Certifying the spin gap of a C₁₀H₈ anion with one triangle and one hexagon in the Hubbard model

The neutral parent is C₁₀H₈, with the SMILES C=C1C=CC(=C2C=C2)C=C1. Its 10 carbons, numbered in that order, have one π orbital each, and the 11 bonds are 1–2–…–8, 9–10, 2–10, 5–9 and 6–8. The Hamiltonian is H = −t Σ hᵢⱼ + U Σ nᵢ↑nᵢ↓, where hᵢⱼ = Σσ (c†ᵢσ cⱼσ + h.c.) hops along a bond. Here t = 1 and U = 1.5, so energies are in units of t.

For 11 π electrons in this finite lattice model, E(S) is the lowest energy with total spin S. Which spin lies lowest, and by how much?

Bounds are rounded outwards (lower ones down, upper ones up). Gaps and percentages come from the rounded numbers.

The Hückel levels are −2.362, −1.957, −1.220, −1, −0.064, 0.773, 1 (twice), 1.622 and 2.207, so 11 free electrons leave an open shell, with one in the orbital at 0.773. Atom by atom, the frontier orbital is (0.37, −0.29, −0.08, 0.35, −0.19, −0.55, 0.31, 0.31, 0.35, −0.08) at 0.773. The table has the first four of the five possible spins.

S | multiplets | free electrons | E(S) ≤ (Lanczos vector)
1/2 | 27,720 | −12.43 | −8.207
3/2 | 19,800 | −11.37 | −7.618
5/2 | 4,950 | −9.37 | −6.120
7/2 | 440 | −6.53 | −3.932

The trial states suggest Δ = E(3/2) − E(1/2) ≈ 0.589, but a positive lower bound on Δ needs a lower bound on E(3/2) above −8.207. We minimize ⟨H⟩ over moments for which ⟨A†B⟩ is a positive semidefinite matrix, and verify the dual solution in interval arithmetic. The sector enters as ⟨A†Z⟩ = 0 for Z = Σnᵢ − 11 and the total Sᶻ − S and S⁺, which annihilate a multiplet's top state. Moments are averaged over the four permutations of the atoms that preserve H. Rung 0 draws A and B from 1, cᵢσ, nᵢ, nᵢ↑nᵢ↓, cᵢ↑cᵢ↓ and the spins Sᵢ, and each later rung adds a family, all together with adjoints, spin-rotated images and i ↔ j.

rung | added | moments | seconds | E(1/2) ≥ | E(3/2) ≥ | Δ ≥ | Δ ≤
0 | – | 337 and 337 | 0.3 | −10.837 | −9.868 | −1.661 | 3.219
1 | nᵢ↓cᵢ↑ on the 10 atoms | 481 and 481 | 0.5 | −8.683 | −7.946 | 0.261 | 1.065
2 | Sᶻᵢcⱼ↑ + S⁻ᵢcⱼ↓ on the 11 bonds | 1000 and 1000 | 3.0 | −8.359 | −7.762 | 0.445 | 0.741
3 | Sᶻᵢcₖ↑ + S⁻ᵢcₖ↓ on the 12 pairs i, k two bonds apart | 1941 and 1941 | 14 | −8.317 | −7.732 | 0.475 | 0.699
4 | c†ⱼ↓cᵢ↑cᵢ↓ on the 11 bonds | 2988 and 2988 | 30 | −8.291 | −7.697 | 0.510 | 0.673
5 | c†ᵢσ cⱼσ′ and cᵢσ cⱼσ′ on the 11 bonds | 3561 and 3561 | 53 | −8.265 | −7.674 | 0.533 | 0.647

Rung 1 is the first to prove Δ > 0, and the last bracket is 19% as wide as the expected gap. For the other spins, rung 1 without the condition on S⁺ gives E(S) ≥ −6.392 for all S ≥ 5/2. So the ground state is a doublet, and these bounds put every other spin at least 0.533 higher. The differences of each rung's two lower bounds, 0.737, 0.597, 0.585, 0.594 and 0.591 from rung 1 on, are only estimates. At rung 3, a rotation-invariant mixture with only ⟨S²⟩ ≥ 15/4 has 927 moments and gives E(3/2) ≥ −8.354, a loss of 0.622. Keeping Sᶻ = 3/2 but dropping the condition on S⁺ gives −7.732, with no loss at these digits.

Some uncertified moments at rung 5, beside the symmetry-averaged trial states', are:

moment | S = 1/2, optimum | S = 1/2, trial | S = 3/2, optimum | S = 3/2, trial
⟨Sᶻ₁⟩ | 0.106 | 0.126 | 0.368 | 0.377
⟨Sᶻ₂⟩ | 0.011 | 0.012 | 0.022 | 0.021
⟨Sᶻ₃⟩ | 0.002 | −0.003 | 0.068 | 0.057
⟨Sᶻ₄⟩ | 0.047 | 0.059 | 0.068 | 0.055
⟨Sᶻ₅⟩ | −0.011 | −0.021 | 0.067 | 0.071
⟨Sᶻ₆⟩ | 0.145 | 0.201 | 0.143 | 0.142
⟨Sᶻ₇⟩ | 0.076 | 0.035 | 0.314 | 0.332
⟨h₁₂⟩ | 1.282 | 1.280 | 0.946 | 0.930
⟨h₂₃⟩ | 0.951 | 0.948 | 1.087 | 1.095
⟨h₃₄⟩ | 1.421 | 1.427 | 1.305 | 1.352
⟨h₄₅⟩ | 0.965 | 0.956 | 1.017 | 1.017
⟨h₅₆⟩ | 1.125 | 1.139 | 1.004 | 1.002
⟨h₆₇⟩ | 0.708 | 0.636 | 0.843 | 0.849
⟨h₇₈⟩ | 1.425 | 1.660 | 0.574 | 0.517
electrons per orbital at −0.064 | 1.882 | 1.927 | 1.028 | 1.006
electrons per orbital at 0.773 | 0.855 | 1.005 | 0.990 | 1.004
electrons per orbital at 1.000 | 0.151 | 0.050 | 0.529 | 0.522
electrons per orbital at 1.622 | 0.050 | 0.051 | 0.039 | 0.027
electrons per orbital at 2.207 | 0.023 | 0.025 | 0.021 | 0.022

For other values of U the first rungs give these lower bounds on Δ.

U | E(1/2) ≤ | E(3/2) ≤ | difference | rung 1 | rung 2 | rung 3
1 | −9.523 | −8.803 | 0.720 | 0.559 | 0.645 | 0.663
2 | −6.983 | −6.497 | 0.486 | −0.030 | 0.262 | 0.305
4 | −2.937 | −2.615 | 0.322 | −0.851 | −0.201 | −0.121
8 | 3.009 | 3.209 | 0.200 | −1.525 | −0.554 | −0.433
16 | 12.279 | 12.383 | 0.104 | −1.812 | −0.691 | −0.544